The spinless Salpeter equation for a particle of mass 5 in a sum of two powers

In the continuum in three dimensions (ħ = c = 1), H = √(p² + 25) + V(r), with V = r² + 15r^(3/2). Bound the lowest level E for ℓ = 0, 1 and 2. Gaps are relative to the kinetic energy, without the rest mass.

Bounds are rounded outwards (lower ones down, upper ones up). Gaps and other percentages come from the printed numbers.

Two local substitutes for the root give lower bounds. One is Herbst's inequality, which in the sector ℓ is |p| ≥ C/r with C = 2Γ(ℓ/2 + 1)²/Γ(ℓ/2 + ½)². It's applied after √(p² + 25) ≥ s|p| + 5√(1 − s²) for any s in [0, 1]. The other uses that the square root is operator monotone: for any φ(r), 25 + p² ≥ M = 25 + φ′ + (2ℓ + 2)φ/r − φ², so H ≥ V + √M if M ≥ 0. From above, the root lies below each tangent (25 + p² + μ²)/(2μ), which gives a Schrödinger operator, and Ritz's method can take it exactly in momentum space. All bounds are proved in interval arithmetic. Brackets show the gap to the best bound on the other side.

For ℓ = 0, where the kinetic energy is about 2.09 (uncertified):
- With C = 2/π and s = 0.56, V + 0.56C/r ≥ 3.154, with its minimum at r ≈ 0.19, and the mass adds about 4.142, so E ≥ 7.29 (98%).
- φ = 5r/(0.25 + r²) gives M = 25 + 15/(0.25 + r²) − 35r²/(0.25 + r²)² and E ≥ 9.02 (15%), tightest at r ≈ 0.29.
- φ = 2.84r/(0.25 + r²) + 4.12r/√(0.25 + r²) gives M = 25 + 12.36/√(0.25 + r²) + 8.52/(0.25 + r²) − 16.9744r²/(0.25 + r²) − 27.5216r²/(0.25 + r²)^(3/2) − 13.7456r²/(0.25 + r²)² and E ≥ 9.15 (8.9%), tightest at r ≈ 0 and 0.29.
- The best φ solves a Klein–Gordon problem: a validated node count shows 25 + p² ≥ max(9.277 − V, 0)², so E ≥ 9.277 (2.8%).
- The nonrelativistic tangent μ = 5 adds 5 to the level of p²/10 + V, at most 4.8533, so E ≤ 9.854 (28%).
- The tangent μ = 7.1 adds about 5.3106 to the level of p²/14.2 + V, at most 4.1715, so E ≤ 9.483 (9.9%).
- The radial function e^(−5.7r) has ⟨V⟩ ≈ 2.3588 and ⟨p²⟩ = 32.49, so Jensen's inequality would put its kinetic term below 7.5823. Its momentum density, ∝ p²/(p² + 32.49)⁴, gives about 7.2100, so E ≤ 9.569 (14%).
- Polynomials of 4, 6 and 8 terms times e^(−12r) give E ≤ 9.33719, 9.33573 and 9.33569 (1.4 s).
So 9.277 ≤ E ≤ 9.33569, a gap of 2.8%. The last Ritz step gained under 0.1% of that.

For ℓ = 1, where the kinetic energy is about 3.26 (uncertified):
- With C = π/2 and s = 0.73, V + 0.73C/r ≥ 6.376, with its minimum at r ≈ 0.30, and the mass adds about 3.417, so E ≥ 9.79 (56%).
- φ = 6r/(0.25 + r²) gives M = 25 + 30/(0.25 + r²) − 48r²/(0.25 + r²)² and E ≥ 11.17 (14%), tightest at r ≈ 0.37.
- φ = 3r/(0.25 + r²) + 9.3r/(1 + r²) gives M = 25 + 15/(0.25 + r²) + 46.5/(1 + r²) − 15r²/(0.25 + r²)² − 55.8r²/((1 + r²)(0.25 + r²)) − 105.09r²/(1 + r²)² and E ≥ 11.40 (6.8%), tightest at r ≈ 0.34.
- The best φ gives E ≥ 11.568 (1.6%).
- The nonrelativistic tangent μ = 5 adds 5 to the level of p²/10 + V, at most 7.6394, so E ≤ 12.640 (33%).
- The tangent μ = 8.3 adds about 5.6560 to the level of p²/16.6 + V, at most 6.1372, so E ≤ 11.794 (6.9%).
- The radial function r e^(−7.2r) has ⟨V⟩ ≈ 3.4374 and ⟨p²⟩ = 51.84, so Jensen's inequality would put its kinetic term below 8.7659. Its momentum density, ∝ p⁴/(p² + 51.84)⁶, gives about 8.3939, so E ≤ 11.832 (8.1%).
- Polynomials of 4, 6 and 8 terms times r e^(−15r) give E ≤ 11.62270, 11.62108 and 11.62106 (1.3 s).
So 11.568 ≤ E ≤ 11.62106, a gap of 1.6%. The last Ritz step gained under 0.1% of that.

For ℓ = 2, where the kinetic energy is about 4.35 (uncertified):
- With C = 8/π and s = 0.81, V + 0.81C/r ≥ 9.085, with its minimum at r ≈ 0.38, and the mass adds about 2.932, so E ≥ 12.01 (38%).
- φ = 7r/(0.25 + r²) gives M = 25 + 49/(0.25 + r²) − 63r²/(0.25 + r²)² and E ≥ 13.13 (12%), tightest at r ≈ 0.42.
- φ = 4r/(0.25 + r²) + 4.8r/√(0.25 + r²) gives M = 25 + 33.6/√(0.25 + r²) + 28/(0.25 + r²) − 23.04r²/(0.25 + r²) − 43.2r²/(0.25 + r²)^(3/2) − 24r²/(0.25 + r²)² and E ≥ 13.31 (8.3%), tightest at r ≈ 0.41.
- The best φ gives E ≥ 13.625 (1.0%).
- The nonrelativistic tangent μ = 5 adds 5 to the level of p²/10 + V, at most 10.2753, so E ≤ 15.276 (38%).
- The tangent μ = 9.4 adds about 6.0298 to the level of p²/18.8 + V, at most 7.8215, so E ≤ 13.852 (5.2%).
- The radial function r² e^(−8.5r) has ⟨V⟩ ≈ 4.3651 and ⟨p²⟩ = 72.25, so Jensen's inequality would put its kinetic term below 9.8616. Its momentum density, ∝ p⁶/(p² + 72.25)⁸, gives about 9.4941, so E ≤ 13.860 (5.4%).
- Polynomials of 4, 6 and 8 terms times r² e^(−15r) give E ≤ 13.66999, 13.66916 and 13.66909 (1.4 s).
So 13.625 ≤ E ≤ 13.66909, a gap of 1.0%. The last Ritz step gained 0.16% of that.

The step from ℓ = 0 to ℓ = 1 is therefore between 2.23 and 2.35.